Bounds on ground-state correlations in the Hubbard model on the Lieb lattice at n = 8/9

Spin-½ electrons move on an infinite two-dimensional lattice with sites A, B and C in each cell. Each cell's bonds, with the far end's cell offset in brackets, are A–B, A–C, B–A(1,0), C–A(0,1). Coordination numbers are 4 for A, and 2 for B and C.

  H = −Σ_bonds t T_ij + Σ_sites U d_i,

with T_ij = Σ_σ (c†_iσ c_jσ + h.c.), n_i = n_i↑ + n_i↓ and d_i = n_i↑ n_i↓. Here t = 1 and U = 4. There are n = 8/9 electrons per site, or 8/3 per cell, and e is the ground-state energy per site. What can be proved about ⟨d(A00)⟩ and ⟨T(A00,B00)⟩ and about other local means, in any ground state averaged over the translations and point symmetries of H? Sites are named by position, so B10 is site B of cell (1,0).

Bounds and proved ranges are rounded outwards (lower ends down, upper ends up), and a tiny safety margin can shift even round values. Percentages and ratios come from the printed numbers.

Averaging also over spin rotations changes none of the means bounded here. The state's expectation values (moments) have the given density, and obey four more kinds of constraint. Minimizing and maximizing a mean over all symmetric moments that do so is a semidefinite program, whose dual certifies the range.

Positivity: ⟨O†O⟩ ≥ 0 for every O on one bond, and for all linear combinations of the following. Operators are taken from windows: those of radius 0 to 3, counted in bonds, around the sites A00 B00 hold 2, 6, 12 and 24 sites. The largest supplies c_i; b_i. That of radius 1 supplies S_i; {n_i, n_i²}; c_i c_i; c†_i c_j; c_i c_j; ñ_i c_j; S_i c_j; c†_i c_j c_j; S_i S_j; S_i c_l. Here a pair i, j is a bond; l is two bonds from i; ñ_i = n_i − 1; b_iσ = (2n_i,−σ − 1)c_iσ; S is the spin. Adjoints and all spin components are included. Positivity is also imposed for all O on the sites A00 B00 C00, A00 B00 A10 and B00 A10 B10. These involve 796 moments and give e ≥ −0.851.

Energy: a ground state lies below every trial state. Uncorrelated sites, filled at random so as to minimize just the on-site terms, have energy 0. A Hartree–Fock state in a tripled cell (local spins up to 0.40, a net spin of 0.11 per site, densities that differ by up to 0.24 on equivalent sites) gives e ≤ −0.677. Separate strips holding 11/12 of the bonds, in matrix-product states of bond dimension 120, give e ≤ −0.714. So the moments' energy is held below −0.714.

Stationarity: ⟨[H, O]⟩ = 0 for every number-conserving O. A search among O of low degree gave 35 independent equations with no new moments, raising the bound to −0.847. Examples follow. We write P_ij = c†_i↑ c†_i↓ c_j↓ c_j↑ + h.c., X_ij = Σ_σ (c†_iσ c_jσ + h.c.) n_i,−σ, Y_ij = Σ_σ (c†_iσ c_jσ + h.c.)(n_i,−σ − n_j,−σ)², S_ij = ½ c†_i σ c_j + h.c. (σ being the Pauli matrices) and R_kij = c†_k↑ c†_k↓ (c_i↓ c_j↑ + c_j↓ c_i↑) + h.c.
O = Σ_σ n_i,−σ c†_iσ c_jσ − h.c., with i = A10, j = B10, gives after merging equivalent terms
  4⟨d(A10)⟩ − ⟨n(A10) n(B10)⟩ + 4⟨S(A10)·S(B10)⟩ + 2⟨P(A10,B10)⟩ + 2⟨X(A10,B10)⟩ − 2⟨X(B10,A10)⟩ + 2⟨Y(A10,B10)⟩ + ⟨X(A10,A20)⟩ − ⟨n(A10) T(B10,C10)⟩ + 4⟨S(A10)·S(B10,C10)⟩ + 2⟨R(A10,B10,C10)⟩ − 0.5⟨n(A10) T(B00,B10)⟩ + 2⟨S(A10)·S(B00,B10)⟩ + ⟨R(A10,B00,B10)⟩ = 0.
Without stationarity, the moments found at the lowest and highest ⟨d(A00)⟩ make it −1.79 and 1.76.
O = Σ_σ c†_iσ c_jσ − h.c., with i = B10, j = A10, gives after merging equivalent terms
  −2⟨n(A10)⟩ + 2⟨n(B10)⟩ − 4⟨X(A10,B10)⟩ + 4⟨X(B10,A10)⟩ + 2⟨T(B10,C10)⟩ − ⟨T(A10,A20)⟩ + ⟨T(B00,B10)⟩ = 0.
Without stationarity, the moments found at the lowest and highest ⟨d(A00)⟩ make it 1.78 and −1.78.
O = Σ_σ n_i,−σ c†_iσ c_jσ − h.c., with i = B10, j = A10, gives after merging equivalent terms
  4⟨d(B10)⟩ − ⟨n(A10) n(B10)⟩ + 4⟨S(A10)·S(B10)⟩ + 2⟨P(A10,B10)⟩ − 2⟨X(A10,B10)⟩ + 2⟨X(B10,A10)⟩ + 2⟨Y(A10,B10)⟩ + 2⟨X(B10,C10)⟩ + ⟨X(B00,B10)⟩ − 0.5⟨n(B10) T(A10,A20)⟩ + 2⟨S(B10)·S(A10,A20)⟩ + ⟨R(B10,A10,A20)⟩ = 0.
Without stationarity, the moments found at the lowest and highest ⟨d(A00)⟩ make it 0.23 and −0.37.

Stability: the state is a ground state of H − μN for some chemical potential μ, so ⟨O†[H − μN, O]⟩ ≥ 0. This is imposed for linear combinations of one-site operators from the window of radius 1. Since μ is unknown, they have to conserve N. For Hermitian O it is the sum rule ⟨[O, [H, O]]⟩ ≥ 0:
  O = d(A00) gives 4⟨X(A00,B00)⟩ ≥ 0;
  O = n(A00) gives 4⟨T(A00,B00)⟩ ≥ 0.

The table has the proved ranges as constraints are added, and then as some are weakened again.
constraints | ⟨d(A00)⟩ | ⟨T(A00,B00)⟩ | seconds
single bonds and energy | 0.000 to 0.726 | 0.546 to 1.886 | <0.1
positivity and energy | 0.005 to 0.300 | 0.591 to 0.960 | 5
+ stationarity | 0.051 to 0.207 | 0.663 to 0.909 | 6
+ stability | 0.051 to 0.207 | 0.663 to 0.909 | 6
all four, with the mean-field ceiling −0.677 | 0.043 to 0.224 | 0.622 to 0.911 | 5
no energy ceiling | 0.000 to 0.757 | −0.001 to 0.912 | 5
no energy ceiling and no stability | 0.000 to 0.837 | −0.909 to 0.912 | 5
For ⟨d(A00)⟩, stationarity narrows the range by 47%. With no ceiling it is 4.9 times as wide, and there stability cuts 10% of the range. For ⟨T(A00,B00)⟩, stationarity narrows the range by 33%. With no ceiling it is 3.7 times as wide, and there stability cuts 50% of the range.

With all constraints, the proved ranges are these, beside uncertified values.
mean | bonds apart | proved range | best trial state | mean field
⟨n(B00)⟩ | 0 | 0.824 to 0.958 | 0.893 | 0.897
⟨n(A00)⟩ | 0 | 0.750 to 1.018 | 0.880 | 0.873
⟨d(A00)⟩ | 0 | 0.051 to 0.207 | 0.105 | 0.146
⟨d(B00)⟩ | 0 | 0.025 to 0.111 | 0.056 | 0.076
⟨T(A00,B00)⟩ | 1 | 0.663 to 0.909 | 0.753 | 0.807
⟨T(B00,B10)⟩ | 2 | −0.561 to 0.746 | 0.035 | −0.051
⟨T(A00,A10)⟩ | 2 | −0.407 to 0.461 | 0.096 | 0.124
⟨T(B00,C00)⟩ | 2 | −0.292 to 0.419 | 0.078 | 0.115
⟨S(A00)·S(B00)⟩ | 1 | −0.246 to −0.021 | −0.151 | −0.126
⟨S(A00)·S(A10)⟩ | 2 | −0.329 to 0.158 | 0.010 | 0.030
⟨S(B00)·S(C00)⟩ | 2 | −0.332 to 0.185 | 0.027 | 0.057
⟨n(A00) n(B00)⟩ | 1 | 0.623 to 0.833 | 0.728 | 0.703
⟨n(A00) n(A10)⟩ | 2 | 0.402 to 1.129 | 0.767 | 0.763
⟨n(B00) n(C00)⟩ | 2 | 0.555 to 0.958 | 0.791 | 0.801
⟨n(B00) n(B10)⟩ | 2 | 0.534 to 0.989 | 0.791 | 0.797
⟨P(A00,B00)⟩ | 1 | 0.001 to 0.113 | 0.050 | 0.075

The sign of the spin correlation is antiferromagnetic for ⟨S(A00)·S(B00)⟩, and left open for ⟨S(A00)·S(A10)⟩ and ⟨S(B00)·S(C00)⟩. The ranges exclude none of the mean-field values. The energy itself is known to 19% of the 0.714 gained over the uncorrelated sites: −0.847 ≤ e ≤ −0.714.